A moment hierarchy for spins 3/2 on a tube of 8 stacked triangles

All 24 sites have spin s = 3/2. H = Σ J Sᵢ·Sⱼ over 45 bonds:
J = 1 on 1–2, 1–3, 1–4, 2–3, 2–5, 3–6, 4–5, 4–6, 4–7, 5–6, 5–8, 6–9, 7–8, 7–9, 7–10, 8–9, 8–11, 9–12, 10–11, 10–12, 10–13, 11–12, 11–14, 12–15, 13–14, 13–15, 13–16, 14–15, 14–17, 15–18, 16–17, 16–18, 16–19, 17–18, 17–20, 18–21, 19–20, 19–21, 19–22, 20–21, 20–23, 21–24, 22–23, 22–24, 23–24
It has 2.8×10¹⁴ states and 12 site symmetries. Enclose its ground-state energy E₀.

Bounds are rounded outwards (lower ones down, upper ones up). Gaps and percentages come from the printed bounds.

Luttinger–Tisza. As a matrix, J + diag(μ) ⪰ 0 for μ = 2 on {1,2,3,22,23,24} and 3 on {4…21}. Then H + ½Σ μSᵢ² is a sum of squares, and E₀ ≥ −½Σ μ s(s+1) = −½(6×2×3.75 + 18×3×3.75) ≥ −123.750. With s² instead, unentangled states have ⟨H⟩ ≥ −74.250.

Or split H into solvable pieces and their symmetry images, and add up the minima. S(A) sums the spins on the sites A:
  0.5 S(1,2,3)² ≥ 0.5×(1/2)×(3/2) = 0.375; likewise S(22,23,24)²
  S₄·S(1,7) ≥ −(3/2)×(3 + 1) = −6; likewise S₅·S(2,8), S₆·S(3,9), S₁₉·S(16,22), S₂₀·S(17,23) and S₂₁·S(18,24)
  0.5 S(4,5,6)² ≥ 0.5×(1/2)×(3/2) = 0.375; likewise S(19,20,21)²
  0.5 S(7,8,9)² ≥ 0.5×(1/2)×(3/2) = 0.375; likewise S(16,17,18)²
  0.5 S₁₀·S(7,13) ≥ −0.5×(3/2)×(3 + 1) = −3; likewise S₁₁·S(8,14), S₁₂·S(9,15), S₁₃·S(10,16), S₁₄·S(11,17) and S₁₅·S(12,18)
  0.5 S(10,11,12)² ≥ 0.5×(1/2)×(3/2) = 0.375; likewise S(13,14,15)²
  0.5 S₇·S₁₀ ≥ −0.5×(3/2)×(3/2 + 1) = −1.875; likewise S₈·S₁₁, S₉·S₁₂, S₁₃·S₁₆, S₁₄·S₁₇ and S₁₅·S₁₈
Pairs in several pieces get their full J: 2×0.5 = 1 on 7–10, 10–13 (and pairs equivalent by symmetry). Subtract the squares' s(s+1) terms, 12×3.75 = 45. So E₀ ≥ 2×0.375 − 6×6 + 2×0.375 + 2×0.375 − 6×3 + 2×0.375 − 6×1.875 − 45 = −107.25. Luttinger–Tisza's optimum would make S₄·S(1,7) ≈ −7.5, below its minimum.

Matrix-product states of spin 0 keeping 10, 30, 100 and 300 multiplets (30 s) certify E₀ ≤ −87.454, −88.450, −88.581 and −88.584. From below, minimize ⟨H⟩ over moments that obey ⟨O†O⟩ ≥ 0 for O in a growing span of operators, and two commutator conditions that any ground state meets. Quadratics are Sᵢ·Sⱼ, Sᵢ×Sⱼ and the symmetric traceless tensors SᵢᵃSⱼᵇ (also with i = j). Gaps are relative to the best trial energy, −88.584:
  the identity and the 24 spins, which is Luttinger–Tisza with the best μ (36 moments, <0.1 s): E₀ ≥ −123.750, gap 40%
  + quadratics on the 45 bonds (469 moments, 0.3 s): E₀ ≥ −91.989, gap 3.8%
  + quadratics on 105 pairs within distance 2 (1427 moments, 2 s): E₀ ≥ −91.423, gap 3.2%
  + ⟨[H, Sᵢ·Sⱼ×Sₖ]⟩ = 0 on connected sites (1427 moments, 3 s): E₀ ≥ −91.419, gap 3.2%
  + ⟨[O†, [H, O]]⟩ ≥ 0 on bonds (1427 moments, 3 s): E₀ ≥ −91.418, gap 3.2%
So −3.8091 ≤ E₀/24 ≤ −3.6910. Entanglement gains at least −74.25 + 88.584 = 14.334, and the enclosure's width, 2.834, is 20% of that.

The quadratics gain 32.327 in reaching −91.423. That bound falls to −94.201 (9% of the gain lost) without Sᵢ·Sⱼ, falls to −112.605 (66% of the gain lost) without Sᵢ×Sⱼ and barely changes without the tensors.

Uncertified mean ⟨Sᵢ·Sⱼ⟩ in the last relaxation (trial state in brackets), for 78 of the 276 pairs:
  distance 1: −1.59 (−1.49) on 6 pairs like 1–2, −2.83 (−2.80) on 6 pairs like 1–4, −1.40 (−1.31) on 6 pairs like 4–5, −2.59 (−2.58) on 6 pairs like 4–7, −1.43 (−1.33) on 6 pairs like 7–8, −2.67 (−2.61) on 6 pairs like 7–10, −1.42 (−1.33) on 6 pairs like 10–11
  distance 2: 1.16 (1.10) on 12 pairs like 1–5
  distance 3: −0.98 (−1.00) on 12 pairs like 1–8
  distance 4: 0.89 (0.86) on 12 pairs like 1–11
The pieces' gap of 21% arises as the trial state's unrounded correlations give 0.5 S(1,2,3)² ≈ 1.15 against 0.375, S₄·S(1,7) ≈ −5.38 against −6, 0.5 S(4,5,6)² ≈ 1.7 against 0.375, 0.5 S(7,8,9)² ≈ 1.6 against 0.375, 0.5 S₁₀·S(7,13) ≈ −2.61 against −3, 0.5 S(10,11,12)² ≈ 1.6 against 0.375 and 0.5 S₇·S₁₀ ≈ −1.31 against −1.875.

With ⟨H⟩ at most the trial energy, quadratics and commutators certify that in any ground state ⟨Sᵢ·Sⱼ⟩, averaged over the 6 pairs like 4–5, is in [−1.54, −0.92], out of [−3.75, 2.25]. Likewise S(S+1) ≤ 25.8, so the total spin is at most 4.